The best order of 7 unequal parallel dipoles on a ring

7 classical particles move on a circle of radius 1: 2 of kind A (moment q = 1), 1 of kind B (moment q = 3), 1 of kind C (moment q = 4), 2 of kind D (moment q = 6) and 1 of kind E (moment q = 9). A pair at chord distance r adds qq′/r³. Find the order in the ground state, and enclose its energy E₀.

Bounds, including the cost of other orders, are rounded outwards (lower ones down, upper ones up), and the closest rival's energy down and its slack up. Percentages come from the printed bounds.

Clusters first. Each pair is best off diametrically opposite, which gives AA 1 × 0.125, AB 2 × 0.375, AC 2 × 0.5, AD 4 × 0.75, AE 2 × 1.125, BC 1 × 1.5, BD 2 × 2.25, BE 1 × 3.375, CD 2 × 3, CE 1 × 4.5, DD 1 × 4.5, DE 2 × 6.75. So E₀ ≥ 45. The sum of a triple's three such pair energies has the minimum (certified as below) AAB 1.286 (×1), AAC 1.616 (×1), AAD 2.255 (×2), AAE 3.181 (×1), ABC 3.387 (×2), ABD 4.675 (×4), ABE 6.537 (×2), ACD 5.805 (×4), ACE 8.111 (×2), ADD 7.991 (×2), ADE 11.163 (×4), BCD 10.221 (×2), BCE 13.866 (×1), BDD 13.529 (×1), BDE 18.242 (×2), CDD 16.035 (×1), CDE 21.446 (×2), DDE 27.509 (×1). Each pair lies in 5 triples, and dividing the total by 5 gives E₀ ≥ 63.99. The 35 clusters of 4, divided by 10, give 86.39. The 21 clusters of 5, divided by 10, give 113.10.

In a fixed cyclic order a pair's angle θ stays between 0 and 2π, and with r = 2 sin(θ/2) its energy has a second derivative of at least (3/32)qq′. Under shifts δ with Σqδ = 0, the pairs' Taylor terms ½ × (3/32)qq′(δ − δ′)² add up to (45/32)Σqδ², as Σq = 30. So trial angles with net torques G (per radian) bound their whole order by E ≥ E_trial − Σ (8/45)G²/q. Take ADBCDAE at 0, 45.8, 101.9, 153.1, 213, 258.8, 309.4 degrees. For each later particle, a row gives the distance, the pair energy and the torque on that particle, each calculated from the angles.
A₁ | 0.778, 12.729, 45.201 | 1.553, 0.801, 0.974 | 1.945, 0.544, 0.195 | 1.918, 0.851, −0.378 | 1.545, 0.271, −0.334 | 0.855, 14.414, −45.739
D₂ | 0.94, 21.638, 60.915 | 1.611, 5.742, 6.339 | 1.988, 4.585, 0.771 | 1.918, 0.851, −0.378 | 1.491, 16.293, −21.852
B₃ | 0.864, 18.594, 58.214 | 1.649, 4.013, 4.129 | 1.96, 0.399, 0.122 | 1.943, 3.683, −1.352
C₄ | 0.998, 24.109, 62.764 | 1.594, 0.987, 1.122 | 1.957, 4.8, 1.511
D₅ | 0.778, 12.729, 45.201 | 1.491, 16.293, 21.852
A₆ | 0.855, 14.414, 45.739
particle | G | slack
A₁ | 0.081 | 0.0012
D₂ | −0.594 | 0.010
B₃ | 0.776 | 0.036
C₄ | −0.649 | 0.019
D₅ | 0.233 | 0.0016
A₆ | −0.006 | 6.4×10⁻⁶
E₇ | 0.159 | 0.00050
The rows' pair energies sum to 29.61 + 49.109 + 26.689 + 29.896 + 29.022 + 14.414. The minimum for ADBCDAE is therefore in [178.671, 178.740].

trial for ADBCDAE | lower | upper | gap/E₀
equal spacing | −283 | 186 | 262%
equilibrium rounded to 5° | 142 | 180 | 21%
equilibrium rounded to 1° | 176.4 | 178.8 | 1.3%
equilibrium rounded to 0.1° | 178.671 | 178.740 | 0.039%
Measured from the final upper bound, the cluster bounds leave 75%, 64%, 52% and 37%.

The closest rival, ACDBDAE, taken at 0, 41, 100.9, 157.3, 213.7, 259.5, 310, has the torques −0.175, −0.038, 0.054, 0.098, 0.168, −0.364, 0.256, so it can't go below its energy less its slack, 178.974 − 0.032 = 178.942. Certifying all 90 orders (up to rotation and reflection) at their equilibria, in interval arithmetic, took 0.2 s. The table has the lowest 14 and the highest two.
rank | order | spacings, each to the nearest degree | E, at least
1 | ADBCDAE | 46, 56, 51, 60, 46, 51, 51 | 178.7383
2 | ACDBDAE | 41, 60, 56, 56, 46, 51, 50 | 178.974
3 | ADADCBE | 46, 45, 45, 60, 51, 62, 51 | 179.154
4 | ADADBCE | 46, 45, 45, 56, 51, 66, 51 | 179.458
5 | ACDADBE | 41, 60, 45, 45, 57, 62, 50 | 179.493
6 | ABDCDAE | 38, 56, 60, 60, 46, 51, 50 | 179.586
7 | ACBDDAE | 41, 51, 56, 66, 46, 51, 50 | 179.685
8 | ACDAEBD | 40, 60, 46, 51, 62, 57, 45 | 179.76
9 | ACDBEAD | 40, 60, 57, 63, 50, 46, 45 | 179.77
10 | ACEADBD | 41, 66, 51, 46, 56, 56, 45 | 179.90
11 | ABEADCD | 38, 62, 51, 46, 60, 60, 44 | 180.28
12 | ABCDDAE | 38, 51, 60, 66, 46, 50, 49 | 180.31
13 | ACBEADD | 40, 51, 62, 51, 46, 66, 45 | 180.35
14 | ABDADCE | 38, 56, 45, 45, 60, 66, 50 | 180.41
89 | AABDDEC | 28, 36, 55, 65, 72, 65, 39 | 188.43
90 | AABDEDC | 28, 36, 55, 72, 72, 59, 39 | 189.11
The first equilibrium's energy is at most 178.7384. So 178.7383 ≤ E₀ ≤ 178.7384, and the ground state is ADBCDAE. Any inequivalent order costs at least 0.23 more, about 0.13% of E₀.